The spinless Salpeter equation for a particle of mass 0.5 in a potential that changes its power

In the continuum in three dimensions (ħ = c = 1), H = √(p² + 0.25) + V(r), with V = 4r³/(1 + r). Bound the lowest level E for ℓ = 0, 1 and 3. Gaps are relative to the kinetic energy, without the rest mass.

Bounds are rounded outwards (lower ones down, upper ones up). Gaps and other percentages come from the printed numbers.

Two local substitutes for the root give lower bounds. One is Herbst's inequality, which in the sector ℓ is |p| ≥ C/r with C = 2Γ(ℓ/2 + 1)²/Γ(ℓ/2 + ½)². It's applied after √(p² + 0.25) ≥ s|p| + 0.5√(1 − s²) for any s in [0, 1]. The other uses that the square root is operator monotone: for any φ(r), 0.25 + p² ≥ M = 0.25 + φ′ + (2ℓ + 2)φ/r − φ², so H ≥ V + √M if M ≥ 0. From above, the root lies below each tangent (0.25 + p² + μ²)/(2μ), which gives a Schrödinger operator, and Ritz's method can take it exactly in momentum space. All bounds are proved in interval arithmetic. Brackets show the gap to the best bound on the other side.

For ℓ = 0, where the kinetic energy is about 1.64 (uncertified):
- With C = 2/π and s = 0.92, V + 0.92C/r ≥ 1.493, with its minimum at r ≈ 0.54, and the mass adds about 0.196, so E ≥ 1.68 (76%).
- φ = 2.35r/(1 + r²) gives M = 0.25 + 7.05/(1 + r²) − 10.2225r²/(1 + r²)² and E ≥ 2.38 (33%), tightest at r ≈ 0.55.
- φ = 3r/(1 + r²) − 0.45r e^(−0.5r) gives M = 0.25 − 1.35e^(−0.5r) + 0.225r e^(−0.5r) + 9/(1 + r²) − 0.2025r²e^(−r) + 2.7r²e^(−0.5r)/(1 + r²) − 15r²/(1 + r²)² and E ≥ 2.42 (31%), tightest at r ≈ 0.60.
- The best φ solves a Klein–Gordon problem: a validated node count shows 0.25 + p² ≥ max(2.64 − V, 0)², so E ≥ 2.64 (17%).
- The nonrelativistic tangent μ = 0.5 adds 0.5 to the level of p² + V, at most 4.381, so E ≤ 4.89 (137%).
- The tangent μ = 2.2 adds about 1.157 to the level of p²/4.4 + V, at most 1.924, so E ≤ 3.09 (27%).
- The radial function e^(−2.6r) has ⟨V⟩ ≈ 0.829 and ⟨p²⟩ = 6.76, so Jensen's inequality would put its kinetic term below 2.648. Its momentum density, ∝ p²/(p² + 6.76)⁴, gives about 2.283, so E ≤ 3.12 (29%).
- Polynomials of 4, 6 and 8 terms times e^(−5r) give E ≤ 2.9254, 2.9224 and 2.9223 (1.7 s).
So 2.64 ≤ E ≤ 2.9223, a gap of 17%. The last Ritz step gained under 0.1% of that.

For ℓ = 1, where the kinetic energy is about 2.54 (uncertified):
- With C = π/2 and s = 0.98, V + 0.98C/r ≥ 3.005, with its minimum at r ≈ 0.71, and the mass adds about 0.099, so E ≥ 3.10 (44%).
- φ = 5.8r e^(−r) gives M = 0.25 + 29e^(−r) − 5.8r e^(−r) − 33.64r²e^(−2r) and E ≥ 3.73 (19%), tightest at r ≈ 0.73.
- The best φ gives E ≥ 4.05 (6.6%).
- The nonrelativistic tangent μ = 0.5 adds 0.5 to the level of p² + V, at most 7.599, so E ≤ 8.10 (159%).
- The tangent μ = 3.1 adds about 1.590 to the level of p²/6.2 + V, at most 2.773, so E ≤ 4.37 (13%).
- The radial function r e^(−3.4r) has ⟨V⟩ ≈ 1.271 and ⟨p²⟩ = 11.56, so Jensen's inequality would put its kinetic term below 3.437. Its momentum density, ∝ p⁴/(p² + 11.56)⁶, gives about 3.127, so E ≤ 4.40 (14%).
- Polynomials of 4, 6 and 8 terms times r e^(−6r) give E ≤ 4.2211, 4.2167 and 4.2164 (1.9 s).
So 4.05 ≤ E ≤ 4.2164, a gap of 6.6%. The last Ritz step gained 0.18% of that.

For ℓ = 3, where the kinetic energy is about 4.11 (uncertified):
- With C = 9π/8 and s = 1, V + C/r ≥ 5.461, with its minimum at r ≈ 0.90, so E ≥ 5.46 (24%).
- φ = 4.2e^(−0.2r) gives M = 0.25 + 33.6e^(−0.2r)/r − 0.84e^(−0.2r) − 17.64e^(−0.4r) and E ≥ 5.82 (15%), tightest at r ≈ 0.89.
- φ = 4.2e^(−0.2r) − 41r e^(−5r) gives M = 0.25 + 33.6e^(−0.2r)/r − 0.84e^(−0.2r) − 17.64e^(−0.4r) − 369e^(−5r) + 205r e^(−5r) + 344.4r e^(−5.2r) − 1681r²e^(−10r) and E ≥ 5.89 (13%), tightest at r ≈ 0.85.
- The best φ gives E ≥ 6.381 (1.4%).
- The nonrelativistic tangent μ = 0.5 adds 0.5 to the level of p² + V, at most 14.3219, so E ≤ 14.822 (205%).
- The tangent μ = 4.7 adds about 2.3766 to the level of p²/9.4 + V, at most 4.1916, so E ≤ 6.569 (4.6%).
- The radial function r³ e^(−5r) has ⟨V⟩ ≈ 1.8439 and ⟨p²⟩ = 25, so Jensen's inequality would put its kinetic term below 5.0250. Its momentum density, ∝ p⁸/(p² + 25)¹⁰, gives about 4.7597, so E ≤ 6.604 (5.4%).
- Polynomials of 4, 6 and 8 terms times r³ e^(−8r) give E ≤ 6.44638, 6.44068 and 6.44018 (1.3 s).
So 6.381 ≤ E ≤ 6.44018, a gap of 1.4%. The last Ritz step gained 0.84% of that.

The step from ℓ = 0 to ℓ = 1 is therefore between 1.12 and 1.58.